A quantum dot of 23 unit cubes in five layers

Layer 1:
· · · · · ·
· · · · · ·
· · · A · ·
· · · B · ·
· · · · · ·

Layer 2:
· · · · · ·
· · C D · ·
· · · E · ·
· F · G · ·
· · · · · ·

Layer 3:
· · H I · ·
· · J K · ·
· · · L M N
O P Q R · ·
· · S · · ·

Layer 4:
· · · · · ·
· · · T · ·
· · · U V ·
· · · · · ·
· · · · · ·

Layer 5:
· · · · · ·
· · · · · ·
· · · W · ·
· · · · · ·
· · · · · ·

Layers are stacked along z, with x to the right and y up the page. Bound the lowest eigenvalue λ of the continuum −∇² in the union of A to W, with ψ = 0 on its surface. Which shared faces matter most to the lower bound?

Bounds are rounded outwards (lower ones down, upper ones up). Gaps and losses come from the printed bounds.

Enlarging the dot lowers λ, so the enclosing 6×5×5 box gives λ ≥ π²(1/36 + 1/25 + 1/25) ≥ 1.063. The ball of the same volume 23, with a radius just under 1.7642, lies lower too (Faber–Krahn), so λ ≥ π²/1.7642² ≥ 3.171. Along a wall-to-wall chord of length ℓ, the kinetic energy is at least π²/ℓ² per unit probability. Summed over the axis-parallel chords through a point, 1/ℓ² is 1/25 + 1/16 + 1/9 = 769/3600 in L; 1/16 + 1/16 + 1/9 = 17/72 in R; 1/16 + 1/9 + 1/4 = 61/144 in K; 1/9 + 1/9 + 1/4 = 17/36 in D; 1/25 + 1/4 + 1/4 = 27/50 in U; 1/4 + 1/4 + 1/4 = 3/4 in J; and no less in A, B, C, E, F, G, H, I, M, N, O, P, Q, S, T, V and W. So λ ≥ 769π²/3600 ≥ 2.108.

A plane section, which costs at least its own lowest level (certified separately), can replace two of the chords. Each cube then pays for its section and for the chord normal to it.

normal | sections and their lower bounds | a cheapest cube | λ ≥
x | ABDEGIKLRTUW 2.21; CHJ 9.58; FP, MV, QS 12.33; N, O 19.73 | R: 2.21 + π²/16 | 2.82
y | AELMNUVW 4.29; CDJKT 4.69; BFGOPQR 7.99; HI 12.33; S 19.73 | L: 4.29 + π²/16 | 4.90
z | HIJKLMNOPQRS 4.65; CDEG 9.35; TUV 9.58; AB 12.33; F, W 19.73 | L: 4.65 + π²/25 | 5.04

The inscribed 1×2×3 box ABEGLR gives λ ≤ 49π²/36 ≤ 13.44. A better trial state mixes the normalized ground states of four boxes, each extended by zero: u₁ on DEKLTU (1×2×3, level 13.44), u₂ on CDJK (2×1×2, level 14.81), u₃ on HIJK (2×2×1, level 14.81) and u₄ on LMUV (2×1×2, level 14.81). Where they overlap, (∫uᵢuⱼ, ∫∇uᵢ·∇uⱼ) is (0.291, 1.77) for u₁u₂ and u₁u₄; (0.136, 0.151) for u₁u₃; (0.360, 2.67) for u₂u₃. These are rounded to the safe side, and ψ = 5u₁ + 3u₂ + 3u₃ + 2u₄ has ∫ψ² ≥ 72.11 and ∫|∇ψ|² ≤ 802.91, so λ ≤ 11.14.

Hersch's method gives each shared face its own number p, and adds p∫ψ² over that face to the energy on one side and −p∫ψ² on the other, which changes nothing in total. Each cube then separates into intervals with these Robin coefficients at their ends (∞ at walls), and λ is at least the lowest cube's level. The table gives each interval's two coefficients and its ground state, with rounded constants and coordinates measured within the cube, and adds up the exact levels, each rounded down.

cube | x ends: ground state | y | z | level ≥
A | (∞, ∞): sin(πx) | (1.3, ∞): sin(2.12(1−y)) | (∞, −2.5): sinh(2.46z) | 9.86 + 4.49 − 6.08 = 8.27
B | (∞, ∞): sin(πx) | (∞, −1.3): sinh(0.978y) | (∞, −1.2): sinh(0.790z) | 9.86 − 0.96 − 0.63 = 8.27
C | (∞, −1.2): sinh(0.790x) | (∞, ∞): sin(πy) | (∞, −1.3): sinh(0.978z) | −0.63 + 9.86 − 0.96 = 8.27
D | (1.2, ∞): sin(2.09(1−x)) | (0.8, ∞): sin(1.96(1−y)) | (∞, −1): z | 4.37 + 3.83 = 8.20
E | (∞, ∞): sin(πx) | (0.8, −0.8): exp(0.8y) | (2.5, −1.1): sinh(0.968z + 0.41) | 9.86 − 0.64 − 0.94 = 8.28
F | (∞, ∞): sin(πx) | (∞, ∞): sin(πy) | (∞, −3.4): sinh(3.39z) | 9.86 + 9.86 − 11.51 = 8.21
G | (∞, ∞): sin(πx) | (∞, −0.8): sin(0.759y) | (1.2, −1.5): cosh(1.52z + 1.1) | 9.86 + 0.57 − 2.31 = 8.12
H | (∞, −0.1): sin(1.50x) | (−2, ∞): sinh(1.92(1−y)) | (∞, ∞): sin(πz) | 2.26 − 3.67 + 9.86 = 8.45
I | (0.1, ∞): sin(1.63(1−x)) | (−2.1, ∞): sinh(2.03(1−y)) | (∞, ∞): sin(πz) | 2.66 − 4.12 + 9.86 = 8.40
J | (∞, −1.4): sinh(1.14x) | (∞, 2): sin(2.29y) | (1.3, ∞): sin(2.12(1−z)) | −1.31 + 5.23 + 4.49 = 8.41
K | (1.4, ∞): sin(2.15(1−x)) | (0.2, 2.1): sin(1.21(1−y) + 0.52) | (1, 1.6): cos(1.44z − 0.61) | 4.61 + 1.46 + 2.08 = 8.15
L | (∞, 2.4): sin(2.36x) | (1.7, −0.2): sin(0.871y + 0.47) | (1.1, 1): cos(1.33z − 0.69) | 5.58 + 0.75 + 1.77 = 8.10
M | (−2.4, 3.4): sinh(2.39(1−x) + 0.87) | (∞, ∞): sin(πy) | (∞, 0.9): sin(1.99z) | −5.73 + 9.86 + 3.97 = 8.10
N | (−3.4, ∞): sinh(3.39(1−x)) | (∞, ∞): sin(πy) | (∞, ∞): sin(πz) | −11.51 + 9.86 + 9.86 = 8.21
O | (∞, −3.4): sinh(3.39x) | (∞, ∞): sin(πy) | (∞, ∞): sin(πz) | −11.51 + 9.86 + 9.86 = 8.21
P | (3.4, −2.8): sinh(2.80x + 1.2) | (∞, ∞): sin(πy) | (3.4, ∞): sin(2.51(1−z)) | −7.83 + 9.86 + 6.28 = 8.31
Q | (2.8, −2.8): exp(2.8x) | (3.4, ∞): sin(2.51(1−y)) | (∞, ∞): sin(πz) | −7.84 + 6.28 + 9.86 = 8.30
R | (2.8, ∞): sin(2.43(1−x)) | (∞, −1.7): sinh(1.55y) | (1.5, ∞): sin(2.17(1−z)) | 5.89 − 2.42 + 4.72 = 8.19
S | (∞, ∞): sin(πx) | (∞, −3.4): sinh(3.39y) | (∞, ∞): sin(πz) | 9.86 − 11.51 + 9.86 = 8.21
T | (∞, ∞): sin(πx) | (−0.9, ∞): sin(0.542(1−y)) | (−1.6, ∞): sinh(1.43(1−z)) | 9.86 + 0.29 − 2.04 = 8.11
U | (∞, 1.6): sin(2.20x) | (∞, 0.9): sin(1.99y) | (−1, 3.4): sinh(0.751(1−z) + 0.22) | 4.83 + 3.97 − 0.57 = 8.23
V | (−1.6, ∞): sinh(1.43(1−x)) | (∞, ∞): sin(πy) | (−0.9, ∞): sin(0.542(1−z)) | −2.04 + 9.86 + 0.29 = 8.11
W | (∞, ∞): sin(πx) | (∞, ∞): sin(πy) | (−3.4, ∞): sinh(3.39(1−z)) | 9.86 + 9.86 − 11.51 = 8.21

Hence λ ≥ 8.10, set by L and M, which beats the planes' 5.04. Subdividing tightens this. Each row below uses the optimal p on its grid for the lower bound, and Rayleigh–Ritz with piecewise triquadratic functions for the upper one. Graded parts grow as 1:3:5 from both ends.

parts per side | numbers p | functions | lower | upper | gap/upper | time
1 | 29 | 59 | 8.20 | 9.90 | 17% | 20 ms
2 equal | 392 | 903 | 8.71 | 9.71 | 10% | 60 ms
4 equal | 3776 | 9359 | 9.13 | 9.61 | 5.0% | 0.7 s
4 graded | 3776 | 9359 | 9.24 | 9.58 | 3.5% | 1.0 s
6 graded | 13464 | 34199 | 9.38 | 9.56 | 1.9% | 7.5 s

The undivided cubes give 8.209 with optimal p. Here one face at a time is held at p = 0, a plain Neumann cut, and the others are re-optimized.

face | size of its best p | λ ≥ | loss
L–M | 2.38 | 7.208 | 1.001
J–K | 1.49 | 7.519 | 0.690
K–T | 1.64 | 7.819 | 0.390
I–K | 2.15 | 7.822 | 0.387
L–R | 1.68 | 7.929 | 0.280
H–J | 2.05 | 7.933 | 0.276
E–L | 1.17 | 7.968 | 0.241
D–K | 0.97 | 7.969 | 0.240
L–U | 0.97 | 8.011 | 0.198
U–V | 1.60 | 8.016 | 0.193
C–J | 1.33 | 8.051 | 0.158
C–D | 1.19 | 8.087 | 0.122
Q–R | 2.82 | 8.087 | 0.122
U–W | 3.40 | 8.129 | 0.080

No other face costs more than the last row. The largest p, 3.40 at F–P (tied with four others), isn't the most needed: its two cubes hold <0.1% of the best trial state, and those of L–M hold 27%.